Certified correlations of a spin-½ Heisenberg strip with four sites and two squares per cell

Each cell n ∈ ℤ has spins aₙ, bₙ, cₙ and dₙ of length ½ (ħ = 1), and

H = Σₙ [aₙ·bₙ + aₙ·cₙ + bₙ·dₙ + aₙ·aₙ₊₁ + bₙ·bₙ₊₁ + cₙ·dₙ].

Bound the mean of O = aₙ·aₙ₊₁, averaged over n, in every ground state, and then other correlations.

Bounds, including those on probabilities, are rounded outwards (lower ones down, upper ones up). Widths and probabilities come from the printed bounds.

The spectrum of O runs from −0.75 to 0.25. A matrix-product state of bond dimension χ = 48 has energy at most U = −2.2716 per cell. A ground state of H is a trial state for H + tΣₙO, so if that operator's energy is at least L(t), then t⟨O⟩ ≥ L(t) − U.

For t = −1, that operator is the sum of the translates of

K = a₁·b₁ + a₁·c₁ + b₁·d₁ + b₁·b₂ + c₁·d₁.

The cluster also holds a₂, which this operator leaves free but the sectors count. The sectors of K begin at −2.202 for total spin 0, −2.202 for 1, −0.991 for 2 and 1.25 for 3. The lowest is a root of 64λ³ + 208λ² + 140λ − 17. So ⟨O⟩ ≤ (−2.202 + 2.2716)/(−1) ≤ −0.069.

Averaged over translations, any state's density matrix on the consecutive sites d₁, a₂, b₂, c₂, d₂, a₃, b₃, c₃, d₃, a₄, b₄ (written d₁…b₄) has equal marginals on its first and last seven spins. Minimizing the energy over all such matrices, at round values of t picked with hindsight from the optimization below, gives:

t | L(t) | ⟨O⟩
−2 | −2.083 | ≤ −0.094
−1 | −2.098 | ≤ −0.173
−0.5 | −2.189 | ≤ −0.165
1 | −2.705 | ≥ −0.434
2 | −3.125 | ≥ −0.427
5 | −4.513 | ≥ −0.449

With t optimized for each side, and shown rounded, the interval closes as follows. Each row rests on separate certificates, which are not printed. At infinite t, H drops out, which leaves a bound on O alone, such as an end of its spectrum. Widths are fractions of the operator's spectral range.

best cluster tried of each length, by L(0) | L(0) | best t (lower, upper) | ⟨O⟩ | width | time
a₁…b₂ | −2.652 | ∞, −1.26 | −0.75 to −0.086 | 66% | 0.08 s
d₁…b₃ | −2.601 | ∞, −1.26 | −0.75 to −0.091 | 66% | 0.1 s
a₁…d₂ | −2.601 | ∞, −1.2615 | −0.75 to −0.092 | 66% | 0.1 s
a₁…a₃ | −2.420 | 5.8, −1.1 | −0.487 to −0.113 | 37% | 0.3 s
a₁…b₃ | −2.335 | 1.65, −0.76 | −0.434 to −0.175 | 26% | 0.8 s
d₁…b₄ | −2.333 | 1.63, −0.75 | −0.426 to −0.182 | 24% | 3 s

Without any U, d₁…b₄ allows −0.501 to 0.25; with U = −1.49999 (χ = 1), −0.501 to 0.224; with U = −1.92 (χ = 2), −0.500 to 0.081; with U = −2.159 (χ = 4), −0.470 to −0.067; with U = −2.2648 (χ = 8), −0.430 to −0.173.

The same method bounds other means. The last two columns, from the density matrix that gives L(0) and from the trial state, are uncertified.

operator | spectral range | proved on d₁…b₄ | width | at L(0) | trial state
aₙ·bₙ | 1 | −0.528 to −0.237 | 29% | −0.387 | −0.405
aₙ·cₙ | 1 | −0.518 to −0.191 | 33% | −0.359 | −0.388
aₙ·aₙ₊₁ | 1 | −0.426 to −0.182 | 24% | −0.324 | −0.266
cₙ·dₙ | 1 | −0.692 to −0.411 | 28% | −0.579 | −0.559
bₙ·cₙ | 1 | 0.147 to 0.25 | 10% | 0.222 | 0.228
dₙ·aₙ₊₁ | 1 | −0.297 to −0.033 | 26% | −0.163 | −0.135
cₙ·aₙ₊₁ | 1 | 0.051 to 0.229 | 18% | 0.156 | 0.134
bₙ·aₙ₊₁ | 1 | 0.124 to 0.249 | 13% | 0.218 | 0.177
dₙ·cₙ₊₁ | 1 | −0.031 to 0.211 | 24% | 0.110 | 0.094

These averages over n have consequences. The spins cₙ and dₙ are entangled for at least some n, as −0.411 < −0.25, the limit for separable states, and form a singlet with mean probability 66.1 to 94.2%. The sign of ⟨dₙ·cₙ₊₁⟩ stays open.